A sum of squares for spinless fermions on a square pyramid

The c are fermion operators, and n = c†c. There are N particles. Enclose the lowest eigenvalue E₀ of
  H = 2n₁n₂ + 2n₁n₄ + 2n₁n₅ + 2n₂n₃ + 2n₂n₅ + 2n₃n₄ + 2n₃n₅ + 2n₄n₅ + (2c†₁c₂ + 2c†₁c₄ − c†₁c₅ + 2c†₂c₃ − c†₂c₅ + 2c†₃c₄ − c†₃c₅ − c†₄c₅ + h.c.); N = 3

Bounds are rounded outwards (lower ones down, upper ones up). Unless stated otherwise, percentages come from the rounded numbers as printed.

The aim is to write the energy as a constant plus squares A†A, whose means cannot be negative. H is unchanged by complex conjugation and the site permutations (1 2 3 4) and (1 3). Average the ground state over the group that these generate, and write ≃ between operators that then have equal means. Then H ≃ 16c†₁c₂ − 8c†₁c₅ + 8n₁n₂ + 8n₁n₅. Take
  A₁ = 5c₁ + 4c₂ + 2c₃ + 5c₄ − 7n₃c₅
    A₁†A₁ = 25n₁ + 16n₂ + 4n₃ + 25n₄ + 49n₃n₅ + (20c†₁c₂ + 10c†₁c₃ + 25c†₁c₄ + 8c†₂c₃ + 20c†₂c₄ + 10c†₃c₄ − 35n₃c†₁c₅ − 28n₃c†₂c₅ − 35n₃c†₄c₅ + h.c.) ≃ 70n₁ + 126c†₁c₂ + 60c†₁c₃ + 49n₁n₅ − 126n₁c†₂c₅ − 70n₁c†₃c₅
  A₂ = 6c†₁ + 4c†₃ + 3c†₄ − 6n₂c†₁ − 4n₂c†₃ − 4n₃c†₄ − 3n₅c†₄
    A₂†A₂ = 61 − 36n₁ − 52n₂ − 24n₃ − 9n₄ − 9n₅ + 36n₁n₂ + 16n₂n₃ + 8n₃n₄ + 24n₃n₅ + 9n₄n₅ − 24n₃n₄n₅ − (24c†₁c₃ + 18c†₁c₄ − 4c†₃c₄ − 24n₂c†₁c₃ − 18n₂c†₁c₄ + 4n₂c†₃c₄ − 24n₃c†₁c₄ − 18n₅c†₁c₄ − 12n₅c†₃c₄ + 24n₂n₃c†₁c₄ + 18n₂n₅c†₁c₄ + 12n₂n₅c†₃c₄ + h.c.) ≃ 61 − 121n₁ − 9n₅ − 28c†₁c₂ − 48c†₁c₃ + 60n₁n₂ + 33n₁n₅ + 76n₁c†₂c₃ + 48n₂c†₁c₃ + 60n₅c†₁c₂ − 24n₁n₂n₅ − 48n₁n₂c†₃c₄ − 60n₁n₅c†₂c₃
  A₃ = 15 − 10n₃ − 6n₄ − 5n₅ + 6c†₁c₄ + 3c†₂c₁ + 6c†₂c₃ − 6c†₂c₅ + 5c†₃c₄ + 8n₂n₃ + 7n₃n₅
    A₃†A₃ = 225 + 9n₁ − 164n₃ − 83n₄ − 89n₅ − 9n₁n₂ − 36n₁n₄ + 108n₂n₃ − 36n₂n₅ + 95n₃n₄ + 149n₃n₅ + 60n₄n₅ − 96n₂n₃n₄ + 32n₂n₃n₅ − 84n₃n₄n₅ + (45c†₁c₂ + 18c†₁c₃ + 90c†₁c₄ − 18c†₁c₅ + 90c†₂c₃ − 90c†₂c₅ + 25c†₃c₄ − 36c†₃c₅ − 18n₂c†₁c₃ + 18n₂c†₁c₅ + 40n₂c†₃c₄ + 36n₂c†₃c₅ − 6n₃c†₁c₂ − 60n₃c†₁c₄ + 12n₃c†₂c₅ − 18n₄c†₁c₂ − 30n₄c†₁c₃ − 36n₄c†₂c₃ + 36n₄c†₂c₅ − 15n₅c†₁c₂ − 30n₅c†₁c₄ − 30n₅c†₂c₃ + 10n₅c†₃c₄ − 21c†₁c†₃c₄c₂ + 36c†₁c†₅c₄c₂ + 30c†₂c†₄c₅c₃ + 48n₂n₃c†₁c₄ + 21n₃n₅c†₁c₂ + 42n₃n₅c†₁c₄ + h.c.) ≃ 225 − 238n₁ − 89n₅ + 500c†₁c₂ + 36c†₁c₃ − 288c†₁c₅ + 158n₁n₂ + 173n₁n₅ − 160n₁c†₂c₃ + 132n₁c†₂c₅ + 72n₁c†₃c₅ − 96n₂c†₁c₃ − 130n₅c†₁c₂ − 96n₁n₂n₃ − 52n₁n₂n₅ + 96n₁n₂c†₃c₄ + 126n₁n₅c†₂c₃
  (Σn − 3) ≃ −3 + 4n₁ + n₅, whose mean is 0
Let W = A₁†A₁ + 2A₂†A₂ + A₃†A₃ + 103(Σn − 3), and compare it with the energy term by term:
operator | coefficient in W | in 36H
c†₁c₂ | 126 + 2·(−28) + 500 = 570 | 576
c†₁c₅ | −288 | −288
n₁n₂ | 2·60 + 158 = 278 | 288
n₁n₅ | 49 + 2·33 + 173 = 288 | 288
n₁ | 70 + 2·(−121) − 238 + 103·4 = 2 | 0
c†₁c₃ | 60 + 2·(−48) + 36 = 0 | 0
n₁c†₃c₅ | −70 + 72 = 2 | 0
n₁c†₂c₅ | −126 + 132 = 6 | 0
n₂c†₁c₃ | 2·48 − 96 = 0 | 0
n₁c†₂c₃ | 2·76 − 160 = −8 | 0
n₅c†₁c₂ | 2·60 − 130 = −10 | 0
n₁n₂c†₃c₄ | 2·(−48) + 96 = 0 | 0
n₁n₅c†₂c₃ | 2·(−60) + 126 = 6 | 0
n₁n₂n₅ | 2·(−24) − 52 = −100 | 0
n₅ | 2·(−9) − 89 + 103 = −4 | 0
n₁n₂n₃ | −96 | 0
1 | 2·61 + 225 + 103·(−3) = 38 | 0
So 36H ≃ W − 38 − 2n₁ + 4n₅ + 6c†₁c₂ + 10n₁n₂ + 8n₁c†₂c₃ − 6n₁c†₂c₅ − 2n₁c†₃c₅ + 10n₅c†₁c₂ + 96n₁n₂n₃ + 100n₁n₂n₅ − 6n₁n₅c†₂c₃. As ⟨W⟩ ≥ 0 and products of n's have means in [0, 1] and the other terms in [−½, ½], E₀ ≥ (−38 − 2 − 3 − 4 − 3 − 1 − 5 − 3)/36 = −59/36 ≥ −1.6389.

For an upper bound, take the state (unnormalized; a ket lists its sites' occupations, and its own creation operators stand in the order of those sites):
  2|11100⟩ + 2|11001⟩ − 2|10110⟩ − 5|10101⟩ + 2|10011⟩ + 2|01101⟩ − 2|00111⟩ on sites 1, 2, 3, 4 and 5, with ⟨c†₁c₂⟩ = ⟨c†₁c₄⟩ = ⟨c†₂c₃⟩ = ⟨c†₃c₄⟩ = −10/49, ⟨c†₁c₅⟩ = ⟨c†₃c₅⟩ = ⟨n₁n₂⟩ = ⟨n₁n₄⟩ = ⟨n₂n₃⟩ = ⟨n₂n₅⟩ = ⟨n₃n₄⟩ = ⟨n₄n₅⟩ = 8/49, ⟨c†₂c₅⟩ = ⟨c†₄c₅⟩ = 10/49, ⟨n₁n₅⟩ = ⟨n₃n₅⟩ = 33/49
This gives 16·(−10/49) − 4·(8/49) − 4·(10/49) = −232/49 from the hopping and 12·(8/49) + 4·(33/49) = 228/49 from the interaction. So ⟨H⟩ = −4/49 ≤ −0.0816.

Hence −1.6389 ≤ E₀ ≤ −0.0816, a gap of 33% of the energy that the trial state gains by hopping (4.735). Numerically (uncertified) E₀ ≈ −0.0884, so the lower bound has over 99% of the slack. Of the unrounded lower bound's slack in the ground state, in shares rounded to add up, the squares in turn hold 20%, 5%, 16%, and the leftover terms 59%.